A sum of squares for the transverse-field Ising model on an open chain of four sites

Each site has a spin ½ with Pauli matrices X, Y, Z, and a string is a product of these. Enclose the lowest eigenvalue E₀ of
  (a) H = 2Z₁Z₂ + Z₂Z₃ + 2Z₃Z₄ − 2X₁ − X₂ − X₃ − 2X₄
  (b) H = Z₁Z₂ + Z₂Z₃ + Z₃Z₄ − X₁ − X₂ − X₃ − X₄
  (c) H = −2Z₁Z₂ − 2Z₂Z₃ − 2Z₃Z₄ − X₁ − 4X₂ − 4X₃ − X₄

Bounds are rounded outwards (lower ones down, upper ones up). Unless stated otherwise, percentages come from the rounded numbers as printed.

(a) Giving each term its own lowest eigenvalue, E₀ ≥ −11. The aim is to write the energy as a constant plus squares A†A, whose means cannot be negative. H is unchanged by the site permutation (1 4)(2 3). Average the ground state over the group that this generates, and write ≃ between operators that then have equal means. Then H ≃ 4Z₁Z₂ + Z₂Z₃ − 4X₁ − 2X₂. In A†A, two strings with real coefficients leave a cross term only if they commute, and a relative factor i reverses that. Take
  A₁ = Z₂Z₃ − 6Z₃Z₄ − 4X₄ + 8iZ₃Y₄
    A₁†A₁ = 117 − 12Z₂Z₄ − 8Z₂Z₃X₄ − 96X₄ + 64Z₃Z₄ ≃ 117 − 12Z₁Z₃ − 8X₁Z₂Z₃ − 96X₁ + 64Z₁Z₂
  A₂ = 3 + 8Z₂Z₃ + 2iY₁Z₂ − 6iY₂Z₃ + 4Z₁Z₃
    A₂†A₂ = 129 + 48Z₂Z₃ + 24Z₁Z₃ − 96X₂ + 64Z₁Z₂ + 16X₁Z₂Z₃
Let W = 2A₁†A₁ + A₂†A₂, and compare it with the energy term by term:
operator | coefficient in W | in 48H
Z₁Z₂ | 2·64 + 64 = 192 | 192
Z₂Z₃ | 48 | 48
X₁ | 2·(−96) = −192 | −192
X₂ | −96 | −96
Z₁Z₃ | 2·(−12) + 24 = 0 | 0
X₁Z₂Z₃ | 2·(−8) + 16 = 0 | 0
1 | 2·117 + 129 = 363 | 0
So 48H ≃ W − 363. As ⟨W⟩ ≥ 0, E₀ ≥ −121/16 = −7.5625.

For an upper bound, start from the state with X₁ = X₂ = X₃ = X₄ = 1. With c = cos θ and s = sin θ, U = exp(iθG/2) has U†PU = cP + i·sPG if P anticommutes with G. Apply U in turn for
  G = Y₃Z₄, c₁ = 4/5, s₁ = −3/5
  G = Z₁Y₂, c₂ = 4/5, s₂ = −3/5
  G = Z₂Y₃, c₃ = 24/25, s₃ = −7/25
Only products of the fixed strings have nonzero means in the starting state, so ⟨Z₁Z₂⟩ = s₂ = −3/5, ⟨Z₂Z₃⟩ = c₁s₃ = −28/125, ⟨Z₃Z₄⟩ = s₁c₃ = −72/125, ⟨X₁⟩ = c₂ = 4/5, ⟨X₂⟩ = c₂c₃ = 96/125, ⟨X₃⟩ = c₁c₃ = 96/125, ⟨X₄⟩ = c₁ = 4/5. This gives ⟨H⟩ = 2·(−3/5) − 28/125 + 2·(−72/125) − 2·(4/5) − 96/125 − 96/125 − 2·(4/5) = −7.312.

Hence −7.5625 ≤ E₀ ≤ −7.312, a gap of 3.4% of the trial energy's depth below the spectrum's mean (at 0). Numerically (uncertified) E₀ ≈ −7.5152, so the upper bound has 81% of the slack. Of the unrounded lower bound's slack in the ground state, in shares rounded to add up, the squares in turn hold 73%, 27%.

(b) Term by term, E₀ ≥ −7. Average as before. Then H ≃ 2Z₁Z₂ + Z₂Z₃ − 2X₁ − 2X₂. Take
  A₁ = Z₂Z₃ − 4Z₃Z₄ − 2X₄ + 5iZ₃Y₄
    A₁†A₁ = 46 − 8Z₂Z₄ − 4Z₂Z₃X₄ − 40X₄ + 20Z₃Z₄ ≃ 46 − 8Z₁Z₃ − 4X₁Z₂Z₃ − 40X₁ + 20Z₁Z₂
  A₂ = 2 + 5Z₂Z₃ + iY₁Z₂ − 4iY₂Z₃ + 2Z₁Z₃
    A₂†A₂ = 50 + 20Z₂Z₃ + 8Z₁Z₃ − 40X₂ + 20Z₁Z₂ + 4X₁Z₂Z₃
Let W = A₁†A₁ + A₂†A₂:
operator | in W | in 20H
Z₁Z₂ | 20 + 20 = 40 | 40
Z₂Z₃ | 20 | 20
X₁ | −40 | −40
X₂ | −40 | −40
Z₁Z₃ | −8 + 8 = 0 | 0
X₁Z₂Z₃ | −4 + 4 = 0 | 0
1 | 46 + 50 = 96 | 0
So 20H ≃ W − 96. Thus E₀ ≥ −24/5 = −4.8.

For an upper bound, start from the state with X₁ = X₂ = X₃ = X₄ = 1. Apply U in turn for
  G = Y₃Z₄, c₁ = 15/17, s₁ = −8/17
  G = Y₂Z₃, c₂ = 15/17, s₂ = −8/17
  G = Y₁Z₂, c₃ = 15/17, s₃ = −8/17
Then ⟨Z₁Z₂⟩ = s₃ = −8/17, ⟨Z₂Z₃⟩ = s₂ = −8/17, ⟨Z₃Z₄⟩ = s₁ = −8/17, ⟨X₁⟩ = c₃ = 15/17, ⟨X₂⟩ = c₂c₃ = 225/289, ⟨X₃⟩ = c₁c₂ = 225/289, ⟨X₄⟩ = c₁ = 15/17. This gives ⟨H⟩ = −8/17 − 8/17 − 8/17 − 15/17 − 225/289 − 225/289 − 15/17 = −1368/289 ≤ −4.7335.

Hence −4.8 ≤ E₀ ≤ −4.7335, a gap of 1.4% of the trial energy's depth below the spectrum's mean (at 0). Numerically E₀ ≈ −4.7588, so the lower bound has 62% of the slack. The squares hold 69%, 31%.

(c) Term by term, E₀ ≥ −16. Average as before. Then H ≃ −4Z₁Z₂ − 2Z₂Z₃ − 2X₁ − 8X₂. Take
  A₁ = 9 − 4Z₁Z₂ − 2Z₂Z₃ − 8X₂ − Z₂Z₄
    A₁² = 166 − 72Z₁Z₂ − 36Z₂Z₃ − 144X₂ − 18Z₂Z₄ + 16Z₁Z₃ + 8Z₁Z₄ + 4Z₃Z₄ ≃ 166 − 68Z₁Z₂ − 36Z₂Z₃ − 144X₂ − 2Z₁Z₃ + 8Z₁Z₄
  A₂ = 1 − 4Z₁Z₂ + 4iY₁Z₂ + 2Z₂Z₄
    A₂†A₂ = 37 − 8Z₁Z₂ + 4Z₂Z₄ − 32X₁ − 16Z₁Z₄ ≃ 37 − 8Z₁Z₂ + 4Z₁Z₃ − 32X₁ − 16Z₁Z₄
Let W = 2A₁² + A₂†A₂:
operator | in W | in 36H
Z₁Z₂ | 2·(−68) − 8 = −144 | −144
Z₂Z₃ | 2·(−36) = −72 | −72
X₁ | −32 | −72
X₂ | 2·(−144) = −288 | −288
Z₁Z₃ | 2·(−2) + 4 = 0 | 0
Z₁Z₄ | 2·8 − 16 = 0 | 0
1 | 2·166 + 37 = 369 | 0
So 36H ≃ W − 369 − 40X₁. As ⟨W⟩ ≥ 0 and no string's mean exceeds 1 in size, E₀ ≥ (−369 − 40)/36 = −409/36 ≥ −11.3612.

For an upper bound, start from the state with X₁ = X₂ = X₃ = X₄ = 1. Apply U in turn for
  G = Z₃Y₄, c₁ = 12/13, s₁ = 5/13
  G = Z₁Y₂, c₂ = 12/13, s₂ = 5/13
  G = Y₂Z₃, c₃ = 40/41, s₃ = 9/41
Then ⟨Z₁Z₂⟩ = s₂c₃ = 200/533, ⟨Z₂Z₃⟩ = c₂s₃ = 108/533, ⟨Z₃Z₄⟩ = s₁ = 5/13, ⟨X₁⟩ = c₂ = 12/13, ⟨X₂⟩ = c₂c₃ = 480/533, ⟨X₃⟩ = c₁c₃ = 480/533, ⟨X₄⟩ = c₁ = 12/13. This gives ⟨H⟩ = −2·(200/533) − 2·(108/533) − 2·(5/13) − 12/13 − 4·(480/533) − 4·(480/533) − 12/13 = −450/41 ≤ −10.9756.

Hence −11.3612 ≤ E₀ ≤ −10.9756, a gap of 3.5% of the trial energy's depth below the spectrum's mean (at 0). Numerically E₀ ≈ −11.0782, so the lower bound has 73% of the slack. The squares hold 37%, 25%, and the leftover terms 38%.